The best order of 6 unequal parallel dipoles on a ring

6 classical particles move on a circle of radius 1: 2 of kind A (moment q = 1), 1 of kind B (moment q = 2), 1 of kind C (moment q = 3) and 2 of kind D (moment q = 6). A pair at chord distance r adds qq′/r³. Find the order in the ground state, and enclose its energy E₀.

Bounds, including the cost of other orders, are rounded outwards (lower ones down, upper ones up), and the closest rival's energy down and its slack up. Percentages come from the printed bounds.

Clusters first. Each pair is best off diametrically opposite, which gives AA 1 × 0.125, AB 2 × 0.25, AC 2 × 0.375, AD 4 × 0.75, BC 1 × 0.75, BD 2 × 1.5, CD 2 × 2.25, DD 1 × 4.5. So E₀ ≥ 17.125. The sum of a triple's three such pair energies has the minimum (certified as below) AAB 0.943 (×1), AAC 1.286 (×1), AAD 2.255 (×2), ABC 2.027 (×2), ABD 3.503 (×4), ACD 4.675 (×4), ADD 7.991 (×2), BCD 6.659 (×2), BDD 10.881 (×1), CDD 13.529 (×1). Each pair lies in 4 triples, and dividing the total by 4 gives E₀ ≥ 24.30. The 15 clusters of 4, divided by 6, give 32.67. The 6 clusters of 5, divided by 4, give 42.86.

In a fixed cyclic order a pair's angle θ stays between 0 and 2π, and with r = 2 sin(θ/2) its energy has a second derivative of at least (3/32)qq′. Under shifts δ with Σqδ = 0, the pairs' Taylor terms ½ × (3/32)qq′(δ − δ′)² add up to (57/64)Σqδ², as Σq = 19. So trial angles with net torques G (per radian) bound their whole order by E ≥ E_trial − Σ (16/57)G²/q. Take ACBDAD at 0, 50.5, 108.9, 178.1, 239.1, 300.1 degrees. For each later particle, a row gives the distance, the pair energy and the torque on that particle, each calculated from the angles.
A₁ | 0.853, 4.8313, 15.366 | 1.627, 0.46419, 0.498 | 2, 0.75031, 0.019 | 1.74, 0.18987, −0.161 | 0.998, 6.0273, −15.691
C₂ | 0.976, 6.45917, 17.336 | 1.795, 3.1148, 2.299 | 1.994, 0.37818, −0.043 | 1.642, 4.06365, −4.236
B₃ | 1.136, 8.19228, 17.813 | 1.814, 0.33501, 0.233 | 1.99, 1.52168, −0.224
D₄ | 1.015, 5.7366, 14.608 | 1.749, 6.72597, 5.592
A₅ | 1.015, 5.7366, 14.608
particle | G | slack
A₁ | −0.031 | 0.00027
C₂ | 0.01 | 9.4×10⁻⁶
B₃ | 0.012 | 2.0×10⁻⁵
D₄ | −0.069 | 0.00022
A₅ | 0.029 | 0.00024
D₆ | 0.049 | 0.00011
The rows' pair energies sum to 12.26297 + 14.0158 + 10.04897 + 12.46257 + 5.7366. The minimum for ACBDAD is therefore in [54.5260, 54.5270].

trial for ACBDAD | lower | upper | gap/E₀
equal spacing | −8 | 57 | 119%
equilibrium rounded to 5° | 53.2 | 54.6 | 2.6%
equilibrium rounded to 1° | 54.32 | 54.54 | 0.40%
equilibrium rounded to 0.1° | 54.52605 | 54.52691 | 0.0016%
Measured from the final upper bound, the cluster bounds leave 69%, 55%, 40% and 21%.

The closest rival, ACADBD, taken at 0, 50.4, 100.8, 160.6, 230.4, 300.2, has the torques 0.006, 0, −0.006, 0.038, 0, −0.038, so it can't go below its energy less its slack, 54.709 − 0.001 = 54.708. Certifying all 16 orders (up to rotation and reflection) at their equilibria, in interval arithmetic, took 0.02 s.
rank | order | spacings, each to the nearest degree | E, at least
1 | ACBDAD | 51, 58, 69, 61, 61, 60 | 54.52687
2 | ACADBD | 50, 50, 60, 70, 70, 60 | 54.709
3 | ABCDAD | 45, 58, 75, 61, 61, 59 | 54.929
4 | ABDACD | 46, 69, 60, 51, 75, 60 | 54.941
5 | ABDCAD | 46, 69, 75, 51, 60, 59 | 54.948
6 | AADBCD | 39, 59, 69, 59, 75, 59 | 55.179
7 | ABDADC | 45, 68, 61, 61, 75, 50 | 55.194
8 | ABADCD | 45, 45, 59, 76, 76, 59 | 55.55
9 | AACDBD | 38, 49, 75, 70, 69, 59 | 55.64
10 | ABCADD | 45, 57, 50, 60, 89, 59 | 55.80
11 | ABDDAC | 45, 68, 89, 59, 50, 49 | 56.13
12 | AABDCD | 38, 44, 68, 76, 76, 58 | 56.14
13 | AACBDD | 38, 49, 58, 69, 88, 58 | 56.39
14 | ABACDD | 45, 44, 49, 75, 88, 59 | 56.63
15 | AABCDD | 38, 44, 57, 75, 88, 58 | 56.95
16 | AABDDC | 37, 44, 68, 88, 74, 49 | 57.32
The first equilibrium's energy is at most 54.52688. So 54.52687 ≤ E₀ ≤ 54.52688, and the ground state is ACBDAD. Any inequivalent order costs at least 0.18 more, about 0.33% of E₀.